Bounds on the charge gap of a C₁₂H₁₂ hydrocarbon with one pentagon in the Hubbard model

The molecule is C₁₂H₁₂, with the SMILES C=CC(C=C)=CC1=CC=CC1=C. Its 12 carbons, numbered in that order, have one π orbital each, and the 12 bonds are 1–2–3–4–5, 6–7–…–12, 3–6 and 7–11. The Hamiltonian is H = −t Σ hᵢⱼ + U Σ nᵢ↑nᵢ↓, where hᵢⱼ = Σσ (c†ᵢσ cⱼσ + h.c.) hops along a bond. Here t = 1 and U = 2, so energies are in units of t.

E(N) is the lowest energy of this finite lattice model with N π electrons and any spin. We bound Δ = E(13) + E(11) − 2E(12), the model's ionization energy less its electron affinity.

Bounds are rounded outwards (lower ones down, upper ones up). Differences and percentages come from the printed numbers.

The Hückel levels are −2.2825, −1.8956, −1 (three times), −0.2875, 0.1880, 0.6662, 1, 1.6425, 1.8096 and 2.1593, so 12 free electrons close a shell below a gap of 0.4755. Atom by atom, the frontier orbitals are (0.39, 0.11, −0.36, 0.11, 0.39, −0.33, 0.27, 0.36, −0.16, −0.41, 0.04, 0.16) at −0.2875 and (0.29, −0.05, −0.28, −0.05, 0.29, 0.16, 0.25, −0.32, −0.18, 0.36, 0.12, −0.62) at 0.1880.

energy | N = 11 | N = 12 | N = 13 | second difference
free electrons | −14.6437 | −14.9312 | −14.7432 | 0.4755
least interaction energy | 0 | 0 | 2 | 2
best determinant found (upper bounds) | −9.694 | −8.991 | −7.892 | 0.396
Lanczos vector (upper bounds) | −10.508 | −9.878 | −8.674 | 0.574

The Lanczos vectors have spins 1/2, 0 and 1/2. To prove Δ > 0, lower bounds on E(11) and E(13) must add up to more than 2×(−9.878) = −19.756. For each N we minimize ⟨H⟩ over moments for which ⟨A†B⟩ is a positive semidefinite matrix and ⟨A†(Σnᵢ − N)⟩ = 0, averaging over the symmetry (1↔5, 2↔4), and verify the dual solution in interval arithmetic. For N = 11 and 13 every multiplet has a member with total Sᶻ = ½, so that is fixed too. Rung 0 draws A and B from 1, cᵢσ, nᵢ, nᵢ↑nᵢ↓, cᵢ↑cᵢ↓ and the spins Sᵢ, and each later rung adds a family, all together with adjoints, spin-rotated images and i ↔ j.

rung | added | most moments | seconds | E(11) ≥ | E(12) ≥ | E(13) ≥ | Δ ≥ | Δ ≤
0 | – | 648 | 0.9 | −14.642 | −14.814 | −12.744 | −7.630 | 10.446
1 | nᵢ↓cᵢ↑ on the 12 atoms | 932 | 1.4 | −11.113 | −10.506 | −9.229 | −0.586 | 1.830
2 | Sᶻᵢcⱼ↑ + S⁻ᵢcⱼ↓ on the 12 bonds | 1997 | 9.4 | −10.791 | −10.155 | −8.924 | 0.041 | 1.128
3 | Sᶻᵢcₖ↑ + S⁻ᵢcₖ↓ on the 15 pairs i, k two bonds apart | 4320 | 73 | −10.693 | −10.025 | −8.822 | 0.241 | 0.868

Rung 2 is the first to prove Δ > 0. By the last, 12 electrons are favoured over both 11 and 13 for every chemical potential between −9.878 + 10.693 = 0.815 and −8.822 + 9.878 = 1.056. The last brackets on the three energies are 0.185, 0.147 and 0.148 wide, which makes that on Δ 0.627 wide, or 109% of the trial states' |Δ|.

Rung 2 gives these bounds when it is told less about the sector.

rung 2 with | E(11) ≥ | E(12) ≥ | E(13) ≥ | Δ ≥ | Δ ≤
no condition on Sᶻ | −10.853 | −10.155 | −8.978 | −0.075 | 1.128
only ⟨Σnᵢ⟩ = N | −10.853 | −10.155 | −8.978 | −0.075 | 1.128

These are some of the last rung's uncertified moments, with the symmetry-averaged trial states' in brackets.

moment | N = 11 | N = 12 | N = 13
⟨n₁⟩ | 0.915 (0.917) | 1.001 (1.002) | 1.056 (1.049)
⟨n₂⟩ | 0.946 (0.955) | 1.000 (1.000) | 1.031 (1.022)
⟨n₃⟩ | 0.889 (0.883) | 1.003 (1.006) | 1.081 (1.083)
⟨n₆⟩ | 0.883 (0.881) | 0.987 (0.993) | 1.045 (1.028)
⟨n₇⟩ | 0.929 (0.926) | 1.029 (1.033) | 1.123 (1.140)
⟨n₈⟩ | 0.913 (0.901) | 1.029 (1.030) | 1.145 (1.152)
⟨n₉⟩ | 0.950 (0.959) | 1.017 (1.018) | 1.115 (1.127)
Σ⟨nᵢ↑nᵢ↓⟩ | 1.490 (1.633) | 1.921 (2.023) | 2.502 (2.610)

For other values of U rung 2 gives:

U | E(11) | E(12) | E(13) | Δ ≥ | trial Δ | Δ ≤
1 | [−12.451, −12.353] | [−12.252, −12.152] | [−11.579, −11.489] | 0.274 | 0.462 | 0.662
4 | [−8.590, −7.966] | [−7.270, −6.740] | [−4.702, −4.146] | 0.188 | 1.368 | 2.428
8 | [−6.449, −5.550] | [−4.371, −3.847] | [1.496, 2.309] | 2.741 | 4.453 | 5.501
16 | [−4.916, −3.972] | [−2.318, −2.003] | [11.072, 11.941] | 10.162 | 11.975 | 12.605